Handy–Bessis bounds for the asymmetric double well x⁶ − 8x⁴ + x³ + x

A particle on the whole line has H = ½p² + V, with V = x⁶ − 8x⁴ + x³ + x and ħ = m = 1. V has a local minimum of −90.9 at x ≈ −2.36; a local minimum of −61.7 at x ≈ 2.26; a local maximum of 0.275 at x ≈ 0.353. Bound the lowest level, E₀.

Bounds, including derived ones, are rounded outwards (lower ones down, upper ones up). Widths come from the printed numbers.

The lowest state has no node, so μₜ = ∫xᵗψ dx are the moments of a positive measure. For a test function h, (H − E)h = R with
  R = −0.5h″ + (x⁶ − 8x⁴ + x³ + x − E)h.
At E = E₀, ∫Rψ dx = 0. Taking h = xᵗ gives
  μₜ₊₆ − 8μₜ₊₄ + μₜ₊₃ + μₜ₊₁ − Eμₜ − 0.5t(t − 1)μₜ₋₂ = 0
With μ₀ = 1, in terms of E, μ₁, μ₂, μ₃, μ₄ and μ₅,
  μ₆ = E − μ₁ − μ₃ + 8μ₄
  μ₇ = Eμ₁ − μ₂ − μ₄ + 8μ₅
  μ₈ = 1 + 8E − 8μ₁ + Eμ₂ − 9μ₃ + 64μ₄ − μ₅
  μ₉ = −E + 4μ₁ + 8Eμ₁ − 8μ₂ + μ₃ + Eμ₃ − 17μ₄ + 64μ₅

Their Hankel matrix must be positive. For instance,
  μ₄μ₆ − μ₅² = Eμ₄ − μ₁μ₄ − μ₃μ₄ + 8μ₄² − μ₅² ≥ 0
Where that fails, some h has R > 0, which the integral above forbids at E₀. At E = −87,
  h = x⁴ + 9x³ + 29.8x² + 43x + 22.9
  h″ = 12x² + 54x + 59.6
  R = x¹⁰ + 9x⁹ + 21.8x⁸ − 28x⁷ − 206.5x⁶ − 313.2x⁵ − 44.2x⁴ + 835.7x³ + 2629.6x² + 3736.9x + 1962.5
R is positive, with minimum 0.044 at x ≈ −2.38. As h > 0 too, the local energy E + R/h exceeds E, and E₀ > −87 (Barta).
At E = −74,
  h = x⁶ + 14x⁵ + 80.6x⁴ + 244.16x³ + 410.5x² + 363.44x + 132.553
  h″ = 30x⁴ + 280x³ + 967.2x² + 1464.96x + 821
  R = x¹² + 14x¹¹ + 72.6x¹⁰ + 133.16x⁹ − 220.3x⁸ − 1508.24x⁷ − 2819.287x⁶ − 1380.42x⁵ + 5496.576x⁴ + 18470.893x³ + 30256.84x² + 26294.633x + 9398.422
R is positive, with minimum 0.0084 at x ≈ −2.07. Here h changes sign at x ≈ −2.73 and −1.96. Kept only where h < 0, so that hR < 0, the test function is a trial state of energy below E, so E₀ < −74.
The table has the best bounds found as more moments are used, each with an exactly checked h. Diagonalization guides the search for E. The interval's width is relative to the first excitation energy, E₁ − E₀ ≈ 18.2.

moments up to | matrix size | E₀ | width | seconds
x⁶ | 4 | ≥ −91.0 | — | 0.01
x⁸ | 5 | ≥ −91.0 | — | 0.02
x¹⁰ | 6 | ≥ −85.2 | — | 0.02
x¹² | 7 | [−84.7, −75.9] | 0.48 | 0.03
x¹⁴ | 8 | [−82.9, −78.8] | 0.23 | 0.03
x¹⁶ | 9 | [−82.0, −80.1] | 0.10 | 0.04
x²⁰ | 11 | [−81.46, −81.10] | 0.020 | 0.06
x²⁴ | 13 | [−81.390, −81.318] | 0.0040 | 0.09
x²⁸ | 15 | [−81.357, −81.340] | 9.3×10⁻⁴ | 0.1
x³² | 17 | [−81.3489, −81.3436] | 2.9×10⁻⁴ | 0.3
x⁴⁰ | 21 | [−81.34688, −81.34659] | 1.6×10⁻⁵ | 0.4

Any positive factor may multiply both the measure and the test function, which changes the recursion. With moments up to x²⁰, and factors scaled to the diagonalized state's size:

factor | E₀ | width
exp(−0.02x²) | [−81.46, −81.11] | 0.019
exp(−0.05x²) | [−81.47, −81.12] | 0.019
exp(−0.1x²) | [−81.49, −81.13] | 0.020
exp(−0.002x⁴) | [−81.46, −81.12] | 0.019
exp(−0.004x⁴) | [−81.46, −81.13] | 0.018
exp(−0.01x⁴) | [−81.47, −81.18] | 0.016

With the factor exp(−0.01x⁴),
  R = −0.5h″ + 0.04x³h′ + (0.9992x⁶ − 8x⁴ + x³ + 0.06x² + x − E)h
  0.9992μₜ₊₆ − 8μₜ₊₄ + μₜ₊₃ + 0.02(2t + 3)μₜ₊₂ + μₜ₊₁ − Eμₜ − 0.5t(t − 1)μₜ₋₂ = 0
At E = −85,
  h = x⁶ + 10x⁵ + 40x⁴ + 85x³ + 112x² + 99.6x + 47.405
  h′ = 6x⁵ + 50x⁴ + 160x³ + 255x² + 224x + 99.6
  h″ = 30x⁴ + 200x³ + 480x² + 510x + 224
  R = 0.9992x¹² + 9.992x¹¹ + 31.968x¹⁰ + 5.932x⁹ − 197.7896x⁸ − 536.87968x⁷ − 659.832924x⁶ + 220.5x⁵ + 3206.04x⁴ + 7294.365x³ + 9382.4443x² + 8258.405x + 3917.425
R is positive, with minimum 0.029 at x ≈ −2.34. Also h > 0, so E₀ > −85.
At E = −79,
  h = x⁸ + 16x⁷ + 110.4x⁶ + 429x⁵ + 1027x⁴ + 1551.9x³ + 1447.31x² + 763.324x + 174.999
  h′ = 8x⁷ + 112x⁶ + 662.4x⁵ + 2145x⁴ + 4108x³ + 4655.7x² + 2894.62x + 763.324
  h″ = 56x⁶ + 672x⁵ + 3312x⁴ + 8580x³ + 12324x² + 9311.4x + 2894.62
  R = 0.9992x¹⁴ + 15.9872x¹³ + 102.31168x¹² + 301.6568x¹¹ + 159.3584x¹⁰ − 1764.50152x⁹ − 6212.727848x⁸ − 9139.5466592x⁷ − 503.1809992x⁶ + 30202.06x⁵ + 80594.8554x⁴ + 120008.7414x³ + 108949.31394x² + 55821.895x + 12377.611
R is positive, with minimum 0.0036 at x ≈ −2.51. Here h changes sign at x ≈ −2.72 and −1.88, so E₀ < −79.

moments up to | E₀ with this factor | width | seconds
x⁶ | ≥ −90.8 | — | 0.02
x⁸ | [−90.5, 0.9] | 5.0 | 0.04
x¹⁰ | [−85.4, −0.8] | 4.6 | 0.06
x¹² | [−84.1, −74.7] | 0.52 | 0.06
x¹⁴ | [−83.0, −79.7] | 0.18 | 0.06
x¹⁶ | [−81.77, −80.1] | 0.092 | 0.08
x²⁰ | [−81.47, −81.18] | 0.016 | 0.1
x²⁴ | [−81.386, −81.330] | 0.0031 | 0.1
x²⁸ | [−81.352, −81.340] | 6.6×10⁻⁴ | 0.2
x³² | [−81.3479, −81.3451] | 1.5×10⁻⁴ | 0.3
x⁴⁰ | [−81.34683, −81.34663] | 1.1×10⁻⁵ | 0.6

Let E* be the lowest level for V = x⁶ − 8x⁴ + 0.5x³ + x. With test functions exp(−0.01x⁴) h,
  R = −0.5h″ + 0.04x³h′ + (0.9992x⁶ − 8x⁴ + 0.5x³ + 0.06x² + x − E)h
  0.9992μₜ₊₆ − 8μₜ₊₄ + 0.5μₜ₊₃ + 0.02(2t + 3)μₜ₊₂ + μₜ₊₁ − Eμₜ − 0.5t(t − 1)μₜ₋₂ = 0
  μ₆ = (1250E − 1250μ₁ − 75μ₂ − 625μ₃ + 10000μ₄)/1249
  μ₇ = (1250Eμ₁ − 1250μ₂ − 125μ₃ − 625μ₄ + 10000μ₅)/1249
At E = −80,
  h = x⁴ + 9.4x³ + 32.6x² + 49.4x + 27.674
  h′ = 4x³ + 28.2x² + 65.2x + 49.4
  h″ = 12x² + 56.4x + 65.2
  R = 0.9992x¹⁰ + 9.39248x⁹ + 24.57392x⁸ − 25.33952x⁷ − 228.2281392x⁶ − 376.208x⁵ − 102.728x⁴ + 803.377x³ + 2653.06044x² + 3951.474x + 2181.32
R is positive, with minimum 0.014 at x ≈ −2.35. Also h > 0, so E* > −80.
Moments up to x⁴⁰ put E* in [−75.11812, −75.11784], and E* − E₀ in [6.22851, 6.22899].